Ground-state conditions on ⟨X⟩ for the transverse-field Ising ferromagnet on a 2/7-depleted simple cubic lattice, J = (−1, −1, −1, −1), h = 1

Spins 1/2 with Pauli matrices X, Y, Z sit on an infinite simple cubic lattice with 2/7 of its sites removed. Its 3D cell has five sites (A1, A2, B, C1, C2), and C2(1,0,0) is C2 shifted by (1,0,0) cells. Each cell's nine bonds form four symmetry classes:
class 1, J₁ = −1: C1–C2, C1–C2(1,0,0) (making chains)
class 2, J₂ = −1: A1–B, A1–B(−1,0,0), A2–B, A2–B(−1,0,0) (making one-dimensional strands)
class 3, J₃ = −1: A1–C1, A2–C2(0,0,−1) (making dimers)
class 4, J₄ = −1: A1–A2(0,1,0) (making dimers)
H = Σ J ZᵢZⱼ − h Σ Xᵢ counts each bond once, with h = 1. Bound x(A), the mean of ⟨X⟩ over the A sites, from both sides, for every periodic state that has the least energy per site, e.

Bounds and ranges are rounded outwards (lower ends down, upper ends up). Widths and percentages come from the printed numbers.

Let z₁, z₂, z₃, z₄ be the means of ⟨ZZ⟩ over each class and x(A), x(B), x(C) those of ⟨X⟩ over each letter's sites. Then e = −0.4 z₁ − 0.8 z₂ − 0.4 z₃ − 0.2 z₄ − 0.4 x(A) − 0.2 x(B) − 0.4 x(C). A ground state is stationary, ⟨[H, O]⟩ = 0 for any local O. It is also stable, ⟨P†[H, P]⟩ ≥ 0, as no local operator P can lower its energy (Bratteli–Kishimoto–Robinson). Both conditions are linear in the state, so they survive averaging over symmetries.

Call A1 site 0 and its neighbours B, B(−1,0,0), C1, A2(0,1,0) sites 1 to 4. Then
  [H, Z₀]/2i = Y₀
  [H, Y₀]/2i = −Z₀ + X₀Z₁ + X₀Z₂ + X₀Z₃ + X₀Z₄
For P = aZ₀ + ibY₀, stability reads a²(x(A)) + 2ab(1) + b²(x(A) + 2z₂ + z₃ + z₄) ≥ 0 for all real a and b. So x(A) > 0 and, since |⟨ZZ⟩| ≤ 1, the determinant gives x(A)² + 4x(A) ≥ 1. That alone proves x(A) ≥ 0.236.
Stationarity of Y₀Z₁, with equivalent strings merged, is
  x(A) + ⟨Y₀Y₁⟩ − z₂ + ⟨X₀Z₁Z₂⟩ + ⟨X₀Z₁Z₃⟩ + ⟨X₀Z₁Z₄⟩ = 0.

Any state bounds e from above. These repeat a unit along the given cell vectors, perhaps with commuting or disjoint gates on top, so that interval arithmetic can evaluate them on the infinite lattice.
optimized unit | repeated by | e ≤
five unentangled spins | (1,0,0) (0,1,0) (0,0,1) | −1.9415
five spins with 9 commuting gates exp(−iθSᶻSᶻ), one a bond, in local axes | (1,0,0) (0,1,0) (0,0,1) | −1.9427
one 15-site cluster | (3,0,0) (1,0,1) (0,1,0) | −1.9424
one 15-site cluster joined by three 4-site and one 3-site gate | (2,−1,0) (1,1,0) (1,−1,1) | −1.9427

The matrix ⟨P†Q⟩ over any list of operators is positive semidefinite in every state. A ground state averaged over symmetries keeps its energy, so entries can be equated under translations and 4 point operations, and many vanish or coincide by spin symmetries and time reversal. Optimizing over the remaining entries, or moments, is a semidefinite program, whose dual certificate is verified in interval arithmetic. Lists are centred on A1, B and C1, with 1 included, and reach is the sum of an operator's sites' distances from the centre, in bonds. This positivity uses X, Y, Z to reach 2 (45+45+33); H's own bond strings to reach 5 (41+40+29); other Pauli strings on bonds to reach 1 (32+32+24). Stability uses X, Y, Z to reach 1 (15+15+12); bond strings to reach 1 (36+36+27). The equations come from those short products O of two listed operators whose commutator needs no new moment. Each row minimizes and maximizes x(A), and also e where no trial energy is assumed.
row | constraints | moments | equations | x(A) | width, of the possible 2 | e | seconds for x(A)
1 | positivity, and e at most the unentangled state's | 1025 | 0 | 0.196 to 0.339 | 7.2% | ≥ −1.9455 | 2
2 | positivity, and e at most the best trial state's | 1025 | 0 | 0.208 to 0.328 | 6.0% | ≥ −1.9455 | 2
3 | positivity and stationarity, with no trial state | 1025 | 19 | −0.916 to 0.916 | 92% | −1.9454 to 1.9454 | 1
4 | row 3, and stability for P on one site | 1025 | 19 | 0.251 to 0.891 | 32% | −1.9454 to −1.0198 | 1
5 | row 3, and stability for sums of one-site operators | 1025 | 19 | 0.251 to 0.871 | 31% | −1.9454 to −1.1286 | 1
6 | row 5, with bond strings in those sums | 1192 | 58 | 0.254 to 0.839 | 29% | −1.9449 to −1.2409 | 2
7 | row 6 without stationarity | 1192 | 0 | 0.254 to 0.857 | 30% | −1.9452 to −1.2130 | 2
8 | row 6, and e at most the best trial state's | 1192 | 58 | 0.254 to 0.272 | 0.90% | ≥ −1.9449 | 2
9 | row 8 with longer lists | 3315 | 59 | 0.255 to 0.262 | 0.35% | ≥ −1.9435 | 25

Row 9 takes products of spins two steps apart to reach 2 (144+144+90) for positivity. The trial energy alone (row 2) leaves a window of 0.12, stability and stationarity alone (row 6) leave 0.585, and together (row 8) they leave 0.018. With no wavefunction at all, the conditions prove e ≤ −1.2409, which is weaker than even the unentangled state.

The rows' certificates aren't printed. Row 9 gives the best lower bound on e, and a trial state the best upper one. So −1.9435 ≤ e ≤ −1.9427. Quantum Monte Carlo on 960 sites at temperature 1/10 gives an uncertified −1.9431 ± 0.0003.
The result is 0.255 ≤ x(A) ≤ 0.262, from row 9. The unentangled state has 0.252, which is ruled out, and the best trial state has 0.255. Row 8 also bounds other symmetry-averaged means:
mean | proved range
z₁ | 0.876 to 0.889
z₂ | 0.925 to 0.936
z₃ | 0.899 to 0.912
ZZ on A1–A2 (2 steps apart) | 0.916 to 0.936
ZZ on A1–C2 (2 steps apart) | 0.892 to 0.910
ZZ on A1–A1(0,1,0) (3 steps apart) | 0.901 to 0.939

At other fields, row 6 needs no trial state to give:
h | x(A) | e | width of e's range, relative to its lower end
0.25 | 0.062 to 0.770 | −1.8089 to −0.5088 | 72%
0.5 | 0.125 to 0.790 | −1.8357 to −0.7457 | 59%
0.75 | 0.189 to 0.815 | −1.8807 to −0.9974 | 47%
1.25 | 0.322 to 0.860 | −2.0290 to −1.4789 | 27%
1.5 | 0.392 to 0.879 | −2.1333 to −1.7146 | 20%
2 | 0.540 to 0.911 | −2.4040 to −2.1856 | 9.1%